Quantum Max Cut on a graph with 6 vertices and 7 edges, with weights

On 6 qubits, hᵢⱼ = (1 − SWAPᵢⱼ)/2 projects on a singlet. Bound the top eigenvalue λ of Σ w hᵢⱼ over the 7 edges:
w = 3 on 2–3, 2–4, 2–5, 2–6
w = 2 on 1–2, 3–4, 5–6

Bounds are rounded outwards (lower ones down, upper ones up). Percentages come from the printed bounds, and the share of λ that the matching achieves is rounded down.

Any state's score bounds λ from below. A maximum cut, {1,3,4,5,6} | {2}, misses 3–4, 5–6, and scores 14/2 as a product state. Singlets on the matching 1–2, 3–4, 5–6 leave 1/4 on the other edges, and score 6 + 12/4 = 9.

From above, a star of d edges has Σh ≤ (d+1)/2, so the positive parts of 2⟨h⟩ − 1 form a fractional matching. Its dual, yᵢ + yⱼ ≥ w with y = 2 on {2} and 1 on {3,4,5,6} (0 elsewhere), gives λ ≤ (18 + 6)/2 = 12.

Squares of Hermitian operators are nonnegative, and expand by h² = h and {hᵢⱼ, hᵢₖ} = (hᵢⱼ + hᵢₖ − hⱼₖ)/2. Images are under the 8 symmetries generated by (5 6), (3 4) and (3 5)(4 6).
  (7 − 4h₁₂ − 2(h₂₃ + h₂₄ + h₂₅ + h₂₆))² = 49 − 24h₁₂ − 14(h₂₃ + h₂₄ + h₂₅ + h₂₆) − 4(h₁₃ + h₁₄ + h₁₅ + h₁₆) − 2(h₃₄ + h₃₅ + h₃₆ + h₄₅ + h₄₆ + h₅₆), weight 3
  (3 − 2(h₂₃ + h₂₄ + h₃₄))² = 9 − 6(h₂₃ + h₂₄ + h₃₄), weight 11, 2 images
The weighted sum is ≥ 0, with constant 3×49 + 2×11×9 = 345. Dropping non-edges, each coefficient of −h should reach 36w:
  1–2: 3×24 = 72
  2–3, 2–4, 2–5, 2–6: 3×14 + 11×6 = 108
  3–4, 5–6: 3×2 + 11×6 = 72
So λ ≤ 345/36 < 9.5834.

Diagonalization certifies 8.99999 ≤ λ ≤ 9.00001. Measured from the lower end, the stars are 33% off and these squares 6.5%. At level k of a hierarchy, a semidefinite program finds the best sum of squares of degree-k polynomials in Paulis or swaps:
  Pauli level 1 (5 moments): λ ≤ 12.3751, 38% off
  swap level 1 (15 moments): λ ≤ 9.1090, 1.2% off
  Pauli level 2 (15 moments): λ ≤ 9.0147, 0.16% off
  swap level 2 (19 moments): λ ≤ 9.00001, <0.001% off

Uncertified ⟨h⟩ at swap level 1 (in brackets, the top eigenstate), for one edge of each symmetry class: 0.68 (1.00) on 1–2, 0.45 (0.25) on 2–3, 0.60 (1.00) on 3–4.

Total spin 3 scores 0. For each lower total spin S, the top eigenvalue, and its bound from swap level 1 with ⟨hS²⟩ = S(S+1)⟨h⟩ imposed:
  S = 2, irrep [5,1], dimension 6 − 1 = 5: x/2 ≈ 8.433, where x² − 19x + 36 = 0; bound 8.433
  S = 1, irrep [4,2], dimension 15 − 6 = 9: x/2 ≈ 8.886, where x² − 27x + 164 = 0; bound 8.887
  S = 0, irrep [3,3], dimension 20 − 15 = 5: 9; bound 9.001
Only S = 0 has a bound reaching λ.

By the printed squares alone, the matching achieves 9/9.5834 ≥ 93.9% of λ.